Width of the second band of the optical superlattice −4 cos 6x − 2 cos 8x

An atom on the infinite line has H = −d²/dx² + V with V = −4 cos 6x − 2 cos 8x, of period π, in recoil units. Bound the width of band 2, counting the lowest as 1.

Bounds are rounded outwards (lower ones down, upper ones up). Percentages, and bounds on the width for this V, come from the printed numbers.

V is even, so by Floquet theory gap n lies between the levels aₙ and bₙ that grow out of cos nx and sin nx. Band 2 runs from max(a₁, b₁) to min(a₂, b₂), and bounding all four as below shows that these are b₁ and a₂. Adding the amplitudes gives V ≥ v = −6.

b₁ is the lowest level among sin x, sin 3x, sin 5x, …, where
V sin x = 2 sin 5x − sin 7x − sin 9x
V sin 3x = 2 sin 3x + sin 5x − 2 sin 9x − sin 11x
V sin 5x = 2 sin x + sin 3x − 2 sin 11x − sin 13x
Twice the mean of f(H − E)g, for f and g up to sin 5x, is the matrix

  [1 − E, 0, 2]
  [0, 11 − E, 1]
  [2, 1, 25 − E]

At E = 0.84 its pivots in Gaussian elimination (exact in sign) are 0.160, 10.2 and −0.938. As one is negative, min–max gives b₁ < 0.84. On the omitted waves H − E ≥ q² + v − E, where q ≥ 7 is the wave number. So the Schur complement is at least the matrix minus Σ uuᵀ/(q² + v − E), with u each wave's column of couplings. For the lower bound take E = 0.79:

omitted | u | denominator
sin 7x | (−1, 0, 0) | 49 − 6 − 0.79 = 42.21
sin 9x | (−1, −2, 0) | 81 − 6 − 0.79 = 74.21
sin 11x | (0, −1, −2) | 121 − 6 − 0.79 = 114.21
sin 13x | (0, 0, −1) | 169 − 6 − 0.79 = 162.21

The entries that change are
(1, 1): 0.21 − 1/42.21 − 1/74.21 ≈ 0.17283
(1, 2): 0 − 2/74.21 ≈ −0.02695
(2, 2): 10.21 − 4/74.21 − 1/114.21 ≈ 10.14734
(2, 3): 1 − 2/114.21 ≈ 0.98249
(3, 3): 24.21 − 4/114.21 − 1/162.21 ≈ 24.16881

The pivots become 0.173, 10.1 and 0.860. As none is negative, b₁ ≥ 0.79.

a₂ is the second level among 1, cos 2x, cos 4x, …, where
V × 1 = −4 cos 6x − 2 cos 8x
V cos 2x = −2 cos 4x − cos 6x − 2 cos 8x − cos 10x
V cos 4x = −2 cos 2x − cos 4x − 2 cos 10x − cos 12x
Up to cos 4x the matrix is

  [−2E, 0, 0]
  [0, 4 − E, −2]
  [0, −2, 15 − E]

At E = 3.65 its pivots are −7.30, 0.350 and −0.0786. As two are negative, a₂ < 3.65. For the lower bound take E = 3.52:

omitted | u | denominator
cos 6x | (−4, −1, 0) | 36 − 6 − 3.52 = 26.48
cos 8x | (−2, −2, 0) | 64 − 6 − 3.52 = 54.48
cos 10x | (0, −1, −2) | 100 − 6 − 3.52 = 90.48
cos 12x | (0, 0, −1) | 144 − 6 − 3.52 = 134.48

The entries that change are
(1, 1): −7.04 − 16/26.48 − 4/54.48 ≈ −7.71765
(1, 2): 0 − 4/26.48 − 4/54.48 ≈ −0.22448
(2, 2): 0.48 − 1/26.48 − 4/54.48 − 1/90.48 ≈ 0.35776
(2, 3): −2 − 2/90.48 ≈ −2.02210
(3, 3): 11.48 − 4/90.48 − 1/134.48 ≈ 11.42836

The pivots become −7.72, 0.364 and 0.204. As only one is negative, a₂ ≥ 3.52.

So 2.68 ≤ a₂ − b₁ ≤ 2.86. With other numbers of waves in each sector:

waves | b₁ | a₂ | uncertainty/width | time
2 | [0.74, 1.01] | [3.28, 4.01] | 37% | 3 ms
3 | [0.796, 0.834] | [3.52, 3.65] | 6.1% | 3 ms
4 | [0.799, 0.814] | [3.531, 3.620] | 3.8% | 3 ms
5 | [0.80011, 0.80035] | [3.538, 3.559] | 0.78% | 2 ms
6 | [0.800126, 0.800148] | [3.53931, 3.53977] | 0.018% | 3 ms
7 | [0.800126, 0.800138] | [3.539329, 3.539389] | 0.0026% | 3 ms
8 | [0.80012722, 0.80012760] | [3.539330, 3.539347] | 0.00063% | 3 ms

The width therefore lies in [2.73920240, 2.73921978], about 91% of the free value 4 − 1. Against a₂ ≈ 3.53933 (from a more precise calculation), the upper bound from three waves, 3.64766, is 0.10833 too high and the lower one, 3.52628, is 0.01305 too low. Using the smallest denominator throughout would leave it 0.13067 too low. Aronszajn's projection of V − v on the same waves leaves it 0.00666 too low.

A band's Wannier function is centred on x = 0 if its two edges have the same parity, and on π/2 otherwise (Kohn, Zak). Certified with up to 24 waves, and rounded outwards:

band | bottom | top | centre
1 | a₀ ≥ −0.256 | a₁ ≤ 0.635 | 0
2 | b₁ ≥ 0.800 | a₂ ≤ 3.540 | π/2
3 | b₂ ≥ 3.598 | a₃ ≤ 6.884 | π/2
4 | b₃ ≥ 10.868 | a₄ ≤ 15.304 | π/2

Changing one amplitude:

amplitude of cos 8x | width of band 2
2 | [2.73, 2.74]
0 | [2.85, 2.86]
−1 | [2.79, 2.80]
−2 | [2.73, 2.74]
−4 | [2.61, 2.62]
−6 | [2.47, 2.48]